Building the Kantorovich potential of three electrons on 11 sites of a square lattice

A finite lattice model has three electrons, at most one per site. The sites are A (0,0), B (1,0), C (2,0), D (0,1), E (1,1), F (2,1), G (0,2), H (1,2), J (2,2), K (0,3), L (1,3):

  A B C
  D E F
  G H J
  K L

The Coulomb pair energy 100/r is rounded to w = 100, 71, 50, 45, 35, 33, 32, 28 at squared distances r² = 1, 2, 4, 5, 8, 9, 10, 13. The mean occupations are ρ = A 0.2, B 0.2, C 0.45, D 0.3, E 0.1, F 0.4, G 0.4, H 0.1, J 0.25, K 0.4, L 0.2. A plan is a mixture of configurations (lists of occupied sites) with these means, and V is the least mean repulsion of any plan. No quantum state with these occupations has less.

The pair energies are
    B   C   D   E   F   G   H   J   K   L
A 100  50 100  71  45  50  45  35  33  32
B     100  71 100  71  45  50  45  32  33
C          45  71 100  35  45  50  28  32
D             100  50 100  71  45  50  45
E                 100  71 100  71  45  50
F                      45  71 100  35  45
G                         100  50 100  71
H                             100  71 100
J                                  45  71
K                                     100

Given any potential u on the sites, call a configuration's repulsion minus its sum of u its net energy. If c is the lowest of the 165 net energies, averaging gives V ≥ c + Σ u_i ρ_i. Start from u = 0. The lowest configuration is ACK, so V ≥ c = 50 + 33 + 28 = 111.

If every lowest configuration has at most k electrons in a set S, but ρ(S) > k, raising u on S by δ gains δ(ρ(S) − k), until a fuller configuration ties. Each step scans many sets for an S with a large gain. It lists the configurations that are lowest, then one that ties with them soonest and its present net energy. A site written twice counts double, and is raised by 2δ.
1. S = BCEFGH has ρ = 1.65 but gets 1 from ACK. ACG has 2 there, at 135, so δ = 24. Now u = (0, 24, 24, 0, 24, 24, 24, 24, 0, 0, 0), c = 87, V ≥ 126.6.
2. S = DEFHJL has ρ = 1.35 but gets at most 1 from ACG, ACK, CGJ. AFL has 2 there, at 122 − 24 = 98, so δ = 11. Now u = (0, 24, 24, 11, 35, 35, 24, 35, 11, 0, 11), c = 76, V ≥ 130.45.
3. S = DEGHK has ρ = 1.3 but gets at most 1 from AFL, CDL, CGJ. CEK has 2 there, at 144 − 24 − 35 = 85, so δ = 9. Now u = (0, 24, 24, 20, 44, 35, 33, 44, 11, 9, 11), c = 67, V ≥ 133.15.
4. S = ABDEFHJ has ρ = 1.55 but gets 1 from CDL, CEK, CGJ, CHK. AFK has 2 there, at 113 − 35 − 9 = 69, so δ = 2. Now u = (2, 26, 24, 22, 46, 37, 33, 46, 13, 9, 11), c = 65, V ≥ 134.25.
5. S = ABDEHJ has ρ = 1.15 but gets 1 from AFK, BFG, CDL, CEK, CGJ, CHK. ACH has 2 there, at 140 − 2 − 24 − 46 = 68, so δ = 3. Now u = (5, 29, 24, 25, 49, 37, 33, 49, 16, 9, 11), c = 62, V ≥ 134.7.
6. S = DEFGHJKL has ρ = 2.15 but gets at most 2 from ACH, AFK, BFG, BGJ, CDL, CEK, CGJ, CHK. DFK has 3 there, at 135 − 25 − 37 − 9 = 64, so δ = 2. Now u = (5, 29, 24, 27, 51, 39, 35, 51, 18, 11, 13), c = 58, V ≥ 135.
7. S = EFHJL has ρ = 1.05 but gets 1 from AFK, BFG, BGJ, CDL, CEK, CGJ, CHK, DFK. DFL has 2 there, at 140 − 27 − 39 − 13 = 61, so δ = 3. Now u = (5, 29, 24, 27, 54, 42, 35, 54, 21, 11, 16), c = 55, V ≥ 135.15.
8. S = ADEGH has ρ = 1.1 but gets 1 from AFK, BFG, BGJ, CDL, CEK, CGJ, CHK, DFK, DFL. CDH has 2 there, at 161 − 24 − 27 − 54 = 56, so δ = 1. Now u = (6, 29, 24, 28, 55, 42, 36, 55, 21, 11, 16), c = 54, V ≥ 135.25.
9. S = ADEGGHKL has ρ = 2.1 but gets 2 from AFK, BFG, BGJ, CDH, CDL, CEK, CGJ, CHK, DFK, DFL. AFG has 3 there, at 140 − 6 − 42 − 36 = 56, so δ = 2. Now u = (8, 29, 24, 30, 57, 42, 40, 57, 21, 13, 18), c = 50, V ≥ 135.45.

The lowest configurations can now be mixed into ρ, and such a plan attains the bound:
probability | configuration | repulsion | sum of u
0.15 | BGJ | 45 + 45 + 50 = 140 | 90
0.15 | CDL | 45 + 32 + 45 = 122 | 72
0.1 | AFG | 45 + 50 + 45 = 140 | 90
0.1 | AFK | 45 + 33 + 35 = 113 | 63
0.1 | CEK | 71 + 28 + 45 = 144 | 94
0.1 | CGJ | 35 + 50 + 50 = 135 | 85
0.1 | CHK | 45 + 28 + 71 = 144 | 94
0.1 | DFK | 50 + 50 + 35 = 135 | 85
0.05 | BFG | 71 + 45 + 45 = 161 | 111
0.05 | DFL | 50 + 45 + 45 = 140 | 90
Hence V = 0.15·140 + 0.15·122 + 0.1·140 + 0.1·113 + 0.1·144 + 0.1·135 + 0.1·144 + 0.1·135 + 0.05·161 + 0.05·140 = 135.45, which is 106.38 below the mean field, Σ_{i<j} w_ij ρ_i ρ_j = 241.83. Relative to that 106.38, the gap was 23% initially, 4.7% after step 2, 0.71% after step 5, 0.28% after step 7 and 0.19% after step 8.

Since c doesn't depend on ρ, the same u is a tangent bound for every other density:
charge moved | tangent bound | exact | an optimal plan
0.05 from H to J | 135.45 − 0.05·36 = 133.65 | 133.65 | 0.15 AFK + 0.15 BGJ + 0.15 CDL + 0.15 CGJ + 0.1 CEK + 0.1 DFK + 0.05 AFG + 0.05 BFG + 0.05 CHK + 0.05 DFL
0.05 from L to E | 135.45 + 0.05·39 = 137.4 | 137.4 | 0.15 BGJ + 0.15 CEK + 0.1 AFG + 0.1 AFK + 0.1 CDL + 0.1 CGJ + 0.1 DFK + 0.05 BFG + 0.05 CDH + 0.05 CHK + 0.05 DFL
0.15 from A to K | 135.45 + 0.15·5 = 136.2 | 137.3 | 0.25 DFK + 0.15 BGJ + 0.15 CGL + 0.1 CEK + 0.1 CGJ + 0.1 CHK + 0.05 AFK + 0.05 BFK + 0.05 DFL
0.2 from B to L | 135.45 − 0.2·11 = 133.25 | 137.05 | 0.2 CGL + 0.2 DFL + 0.1 AFK + 0.1 AGJ + 0.1 CGJ + 0.1 CHK + 0.1 DFK + 0.05 CEK + 0.05 EJK